Bose–Hubbard model on the honeycomb lattice at filling 3/4

Each site of the infinite honeycomb lattice holds any number of bosons, n = b†b. A site has 3 neighbours.
H = −Σ_⟨ij⟩ K_ij + Σ u_i, with K_ij = b_i†b_j + h.c. and u = 6n(n − 1).
Bound e, the lowest energy per site at mean density ⟨n⟩ = 3/4.

Bounds and percentage ranges are rounded outwards (lower ends down, upper ends up). Gaps and other percentages come from the printed numbers.

Anderson's bound writes H as a sum of overlapping cluster Hamiltonians h, each at least its lowest level. A chemical potential handles the density: replacing u by v = u − 0.5n shifts e by −0.375. Each h conserves N = Σ n, so small N can be diagonalized (levels at or near the minimum are rounded down, to certified floors). For the tail of large N, h is bounded by a sum of one-site floors, since ±K_ij ≤ n_i + n_j.
A bond has h = −K₁₂ + (1/3)(v₁ + v₂). On |1, 1⟩, |2, 0⟩ (symmetrized) it is [−1/3, −2; −2, 11/3]. For N = 0…2 the lowest levels are 0, −1.1667, −1.162. For whole n the floor is 2n² − (19/6)n ≥ 3n − 13/3 on each end, so h ≥ 3N − 26/3, which is at least 0.3333 from N = 3 on. So e ≥ 0.375 + 3/2 × (−1.1667) ≥ −1.376.

For the star of bonds around a site, let h be 0.56u − 0.36n at the centre, plus the mean of 0.44u + 0.22n − 1.5K over its 3 neighbours. For N = 0…5 the lowest levels are 0, −1.036, −1.325, −1.3371, −1.008, 0.26. For whole n the floor is 3.36n² − 5.22n ≥ n − 2.86 on the centre and 0.88n² − (98/75)n ≥ n − 107/75 on each of 3 tips, so h ≥ N − 7.14, which is at least −1.14 from N = 6 on. The stars add up to H with u replaced by u − 0.14n, so e ≥ 0.105 − 1.3371 ≥ −1.233.

Trial states bound e from above. The best Gutzwiller product of one-site states that was found has probabilities P(0), P(1), … ≈ 0.285, 0.680, 0.035, <0.001, … with |⟨b⟩| = 0.66. From its unrounded amplitudes, on-site energy 0.429 and hopping −1.321 give e ≤ −0.892. Products of clusters of 2 sites, holding 1/3 of the bonds, give −0.931. Those of 4 sites, holding 1/2 of the bonds, give −0.953.

In the table, a cluster's bonds first have equal weights within a class, each with its share of its ends. Then each u, n and bond gets its own weight. The chemical potential is optimized for every entry. Sectors up to the listed N are certified one by one, on symmetric states, which hold the lowest level by Perron–Frobenius. A double star is a bond and every bond that touches it. A ball of radius 2 has the sites within two steps of one, and their bonds. Gaps from the reweighted bounds to −0.953 are relative to T = 1.36, the size of the hopping energy in the cluster product.
clusters | sites | N ≤ | states in the largest sector | e ≥ (equal) | e ≥ (reweighted) | gap | seconds
bonds | 2 | 24 | 13 | −1.372 | −1.372 | 31% | 0.1
stars | 4 | 7 | 31 | −1.236 | −1.233 | 21% | 0.2
double stars | 6 | 10 | 538 | −1.154 | −1.137 | 14% | 0.5
hexagons | 6 | 10 | 280 | −1.158 | −1.158 | 15% | 0.1
balls of radius 2 | 10 | 18 | 170177 | −1.128 | −1.096 | 11% | 150

Once averaged over the lattice's symmetries, a state has the same ⟨n⟩, ⟨u⟩ and ⟨K⟩ throughout each class, and reweighting exploits that. The optimum of the equally weighted balls of radius 2 has these uncertified averages:
part | averages | its best share of the class's u or K
α: 1 site of degree 3 | ⟨n⟩ = 0.74, ⟨u⟩ = 0.352 | 0.31
β: 3 sites of degree 3 | ⟨n⟩ = 0.74, ⟨u⟩ = 0.400 | 0.51
γ: 6 sites of degree 1 | ⟨n⟩ = 0.77, ⟨u⟩ = 0.380 | 0.18
3 bonds α–β | ⟨K⟩ = 0.90 | 0.61
6 bonds β–γ | ⟨K⟩ = 1.06 | 0.39
After reweighting, ⟨u⟩ = 0.384 on sites and ⟨K⟩ = 0.99 on bonds. Leaving the weights of n, of u or of the bonds unoptimized gives −1.104, −1.116 or −1.127. With all weights free, also making equivalent sites agree on every P(n) up to n = 4 adds nothing visible. At the reweighted optimum (−1.096) the 10-site cluster has N = 7 and 8 with weights 0.50 and 0.50, and P(n) ≈ 0.282, 0.687, 0.031, <0.001, … on a site of degree 3, against 0.284, 0.683, 0.033, <0.001, … in the cluster product. Thus −1.096 ≤ e ≤ −0.953, and the Gutzwiller bound is too high by 4.4% to 15% of T.

With the hopping scaled by s, using reweighted double stars:
s | e ≥ | Gutzwiller e ≤ | its largest |⟨b⟩|
1/4 | −0.202 | −0.155 | 0.48
1/2 | −0.463 | −0.348 | 0.54
3/4 | −0.777 | −0.590 | 0.60
5/4 | −1.536 | −1.248 | 0.71
3/2 | −1.967 | −1.647 | 0.75
2 | −2.896 | −2.531 | 0.79
As e is concave in s, the true hopping energy at s = 1 is at least (−2.896 + 0.953)/1 = −1.943 and at most (−0.953 + 0.202)/0.75 < −1.001.